An electron and a repulsive charge in a spherical cavity with a Robin wall: Temple and Lehmann bounds

In effective atomic units, H = −½∇² + 1/r acts in the 3D continuum region r < 2, with ∂ψ/∂r = −½ψ at r = 2. Enclose E, the lowest level with ℓ = 0. Levels are counted within that sector.

Bounds, including intermediate ones, are rounded outwards (lower ones down, upper ones up). Gaps and percentages come from the printed numbers.

If E < ρ ≤ E₂, the second level, then (H − E)(H − ρ) ≥ 0. That gives Temple's E ≥ ⟨H⟩ − variance/(ρ − ⟨H⟩) whenever ⟨H⟩ < ρ. Since 1/r ≥ 0.5, and the second level without it is at least 2.775, E₂ ≥ 3.275. Rounding down, take ρ = 3.2.

Put r = 2x and write the radial function as f(x). On 0 < x < 1,
  Hf = [−x f″ − 2f′ + 4f]/(8x).
The measure is x² dx, and f needs f′(1) = −f(1). The first three basis functions are
  f₁ = 2 − x,  Hf₁ = (5/4)/x − 1/2
  f₂ = 3x − 2x²,  Hf₂ = −(3/4)/x + 3 − x
  f₃ = 4x² − 3x³,  Hf₃ = −3 + (13/2)x − (3/2)x²
i, j | ⟨fᵢ, fⱼ⟩ | ⟨fᵢ, Hfⱼ⟩ | ⟨Hfᵢ, Hfⱼ⟩
1, 1 | 8/15 | 5/8 | 49/48
1, 2 | 13/30 | 9/20 | 1/3
2, 2 | 13/35 | 49/120 | 41/80
1, 3 | 38/105 | 7/20 | 97/480
2, 3 | 9/28 | 38/105 | 73/160
3, 3 | 2/7 | 593/1680 | 4/7

Alone, f₁ has ⟨H⟩ = 75/64 ≈ 1.172 and variance 0.5408. Subtracting 0.5408/2.028 ≈ 0.267 gives E ≥ 0.905.
The 2×2 secular equation 1040ε² − 6040ε + 5313 = 0 has roots 1.0808 and 4.7270 (rounded up), so E ≤ 1.0808. Lehmann's vector, which maximizes the Temple bound, is near
  f = f₁ + 2f₂ = 2 + 5x − 4x²,
  Hf = −(1/4)/x + 11/2 − 2x,
with ⟨H⟩ = 3409/3152 ≈ 1.081536 and variance 0.003980. Subtracting 0.003980/2.118 ≈ 0.001879 gives E ≥ 1.07965.
The 3×3 secular equation 5632ε³ − 93464ε² + 359352ε − 286293 = 0 has roots 1.0807, 4.1330 and 11.382 (rounded up), so E ≤ 1.0807. Lehmann's vector is near
  f = 4f₁ + 7f₂ + f₃ = 8 + 17x − 10x² − 3x³,
  Hf = −(1/4)/x + 16 − ½x − (3/2)x²,
with ⟨H⟩ = 106559/98584 ≈ 1.080895 and variance 0.002200. Subtracting 0.002200/2.119 ≈ 0.001038 gives E ≥ 1.07985.

More polynomials close the gap, which is given relative to Δ = E₂ − E ≈ 3.03:
functions | Ritz upper | Temple with Ritz's vector | Lehmann lower | gap/Δ | seconds
1 | 1.18 | 0.90 | 0.90 | 0.092 | 0.002
2 | 1.0808 | 1.0777 | 1.0796 | 4.0e-4 | 0.003
3 | 1.08065 | 1.07946 | 1.07994 | 2.3e-4 | 0.003
4 | 1.0805576 | 1.0805424 | 1.0805502 | 2.4e-6 | 0.004
6 | 1.0805571099 | 1.0805571010 | 1.0805571056 | 1.4e-9 | 0.008

The lower bound that each floor gives, with three functions (the last is min Hψ/ψ for a polynomial with one node):
floor | ρ | Lehmann
potential's minimum | 3.275 | 1.079976
local energy | 4.11 | 1.080342
At ρ = 3.2, raising the lower bound from 1.07994 to 1.0805571056 closes 87% of the 3-function gap.

Local-energy bounds on the same level as the outer wall moves:
outer wall's r | lower | upper
1.4 | 1.5611 | 1.5612
1.8 | 1.2050 | 1.2051
2 | 1.0805 | 1.0806
2.6 | 0.8223 | 0.8224